Handy–Bessis bounds for a planar rotor in the potential −3 cos φ − 4 cos 3φ

A planar rotor has H = n² + V in units of its rotational constant, with V = −3 cos φ − 4 cos 3φ and n = −i d/dφ on functions of period 2π. V has a local minimum of −7.00 at φ = 0; local minima of −2.60 at φ ≈ ±2.02; local maxima of 2.60 at φ ≈ ±1.12; a local maximum of 7.00 at φ = π. Bound the lowest level, E₀.

Bounds, including derived ones, are rounded outwards (lower ones down, upper ones up). Widths come from the printed numbers.

The lowest state has no node, so cₜ = ∫ψ cos tφ dφ are the moments of a positive measure. For a test function h, (H − E)h = R with
  R = −h″ + (−3 cos φ − 4 cos 3φ − E)h.
At E = E₀, ∫Rψ dφ = 0. Taking h = cos tφ gives
  −2cₜ₊₃ − 1.5cₜ₊₁ + [t² − E]cₜ − 1.5cₜ₋₁ − 2cₜ₋₃ = 0
With c₀ = 1, in terms of E, c₁ and c₂,
  c₃ = −0.25E − 0.75c₁
  c₄ = −0.75 + 0.5c₁ − 0.5Ec₁ − 1.75c₂
  c₅ = (3E − 19c₁ + 32c₂ − 8Ec₂)/16
  c₆ = (−7 − 18E + 2E² − 60c₁ + 12Ec₁ + 9c₂)/16
  c₇ = (−384 + 27E + 285c₁ − 272Ec₁ + 16E²c₁ − 992c₂ + 80Ec₂)/64

Their Toeplitz matrix must be positive. Where that fails, some h has R > 0, which the integral above forbids at E₀. At E = −3.7,
  h = 16 + 6 cos 2φ + 5 cos 3φ + cos 5φ
  h″ = −24 cos 2φ − 45 cos 3φ − 25 cos 5φ
  R = 49.2 − 69 cos φ + 36.7 cos 2φ − 9.5 cos 3φ − 9 cos 4φ + 16.7 cos 5φ − 11.5 cos 6φ − 2 cos 8φ
R is positive, with minimum 1.6 at φ = 0. As h > 0 too, the local energy E + R/h exceeds E, and E₀ > −3.7 (Barta).
At E = −2.7,
  h = −2.5 − 16 cos φ − 9 cos 2φ − 2 cos 3φ − 2 cos 4φ − cos 5φ
  h″ = 16 cos φ + 36 cos 2φ + 18 cos 3φ + 32 cos 4φ + 25 cos 5φ
  R = 21.25 − 16.2 cos φ + 0.7 cos 2φ + 3.1 cos 3φ − 0.9 cos 4φ − 6.7 cos 5φ + 5.5 cos 6φ + 4 cos 7φ + 2 cos 8φ
R is positive, with minimum 0.93 at φ ≈ ±0.400. Here h changes sign at φ ≈ ±1.27. Kept only where h < 0, so that hR < 0, the test function is a trial state of energy below E, so E₀ < −2.7.
The table has the best bounds found as more moments are used, each with an exactly checked h. Diagonalization guides the search for E. The interval's width is relative to the first excitation energy, E₁ − E₀ ≈ 3.87.

moments up to | largest parity block | E₀ | width | seconds
harmonic 4 | 3 | [−6.6, 2.9] | 2.5 | 0.04
harmonic 6 | 4 | [−4.3, 1.2] | 1.4 | 0.03
harmonic 8 | 5 | [−3.54, −2.84] | 0.18 | 0.03
harmonic 10 | 6 | [−3.251, −3.158] | 0.024 | 0.03
harmonic 12 | 7 | [−3.2096, −3.2006] | 0.0023 | 0.03
harmonic 14 | 8 | [−3.20541, −3.20474] | 1.7×10⁻⁴ | 0.04
harmonic 16 | 9 | [−3.205099, −3.205060] | 1.0×10⁻⁵ | 0.05
harmonic 20 | 11 | [−3.20507939, −3.20507930] | 2.3×10⁻⁸ | 0.07

E₀ is concave in the coefficient of cos 3φ in V, with slope ⟨cos 3φ⟩. The same method gives E₀ ≥ −3.2544869 at −4.1 and E₀ ≥ −3.1561992 at −3.9. The chords to E₀ ≤ −3.20507930 at −4 put ⟨cos 3φ⟩ in [0.4888, 0.4941], and diagonalization gives 0.4915.

Perturbation theory about the free rotor multiplies its lowest state by 1 + h₁ + h₂ + …, with
  h₁ = (27 cos φ + 4 cos 3φ)/9
  h₂ = (1809 cos 2φ + 270 cos 4φ + 16 cos 6φ)/648
Its energy term vanishes at orders 3 and 5. Its partial sums, of the terms as rounded, compare with the best bounds on E₀ as follows.

order | energy term | sum | (sum − nearer bound)/(E₁ − E₀)
0 and 1 | 0 | 0 | 0.83
2 | −97/18 ≈ −5.39 | −5.39 | −0.56
4 | ≈ 7.80 | 2.41 | 1.5
6 | ≈ −30.98 | −28.57 | −6.6

Let E* be the lowest level for V = −1.5 cos φ − 4 cos 3φ. With test functions h,
  R = −h″ + (−1.5 cos φ − 4 cos 3φ − E)h
  −2cₜ₊₃ − 0.75cₜ₊₁ + [t² − E]cₜ − 0.75cₜ₋₁ − 2cₜ₋₃ = 0
  c₃ = −0.25E − 0.375c₁
  c₄ = −0.375 + 0.5c₁ − 0.5Ec₁ − 1.375c₂
  c₅ = (6E − 79c₁ + 128c₂ − 32Ec₂)/64
At E = −1.93,
  h = 132 + 134 cos φ + 75 cos 2φ + 54 cos 3φ + 18 cos 4φ + 6 cos 5φ + 3 cos 6φ + cos 7φ
  h″ = −134 cos φ − 300 cos 2φ − 486 cos 3φ − 288 cos 4φ − 150 cos 5φ − 108 cos 6φ − 49 cos 7φ
  R = 46.26 − 47.63 cos φ + 23.75 cos 2φ − 13.53 cos 3φ + 7.74 cos 4φ − 4.17 cos 5φ + 0.54 cos 6φ + 12.68 cos 7φ − 12.75 cos 8φ − 6 cos 9φ − 2 cos 10φ
R is positive, with minimum 1.3 at φ ≈ ±0.664. Also h > 0, so E* > −1.93.
At E = −1.77,
  h = −87 − 140 cos φ − 72 cos 2φ − 40 cos 3φ − 17 cos 4φ − 6 cos 5φ − 2 cos 6φ − cos 7φ
  h″ = 140 cos φ + 288 cos 2φ + 360 cos 3φ + 272 cos 4φ + 150 cos 5φ + 72 cos 6φ + 49 cos 7φ
  R = 31.01 − 25.3 cos φ + 11.56 cos 2φ − 12.05 cos 3φ + 14.41 cos 4φ − 2.37 cos 5φ + 9.71 cos 6φ − 15.27 cos 7φ + 12.75 cos 8φ + 4 cos 9φ + 2 cos 10φ
R is positive, with minimum 1.5 at φ ≈ ±0.383. Here h changes sign at φ ≈ ±2.48, so E* < −1.77.
Moments up to harmonic 20 put E* in [−1.84952670, −1.84952659], and E* − E₀ in [1.3555526, 1.3555528].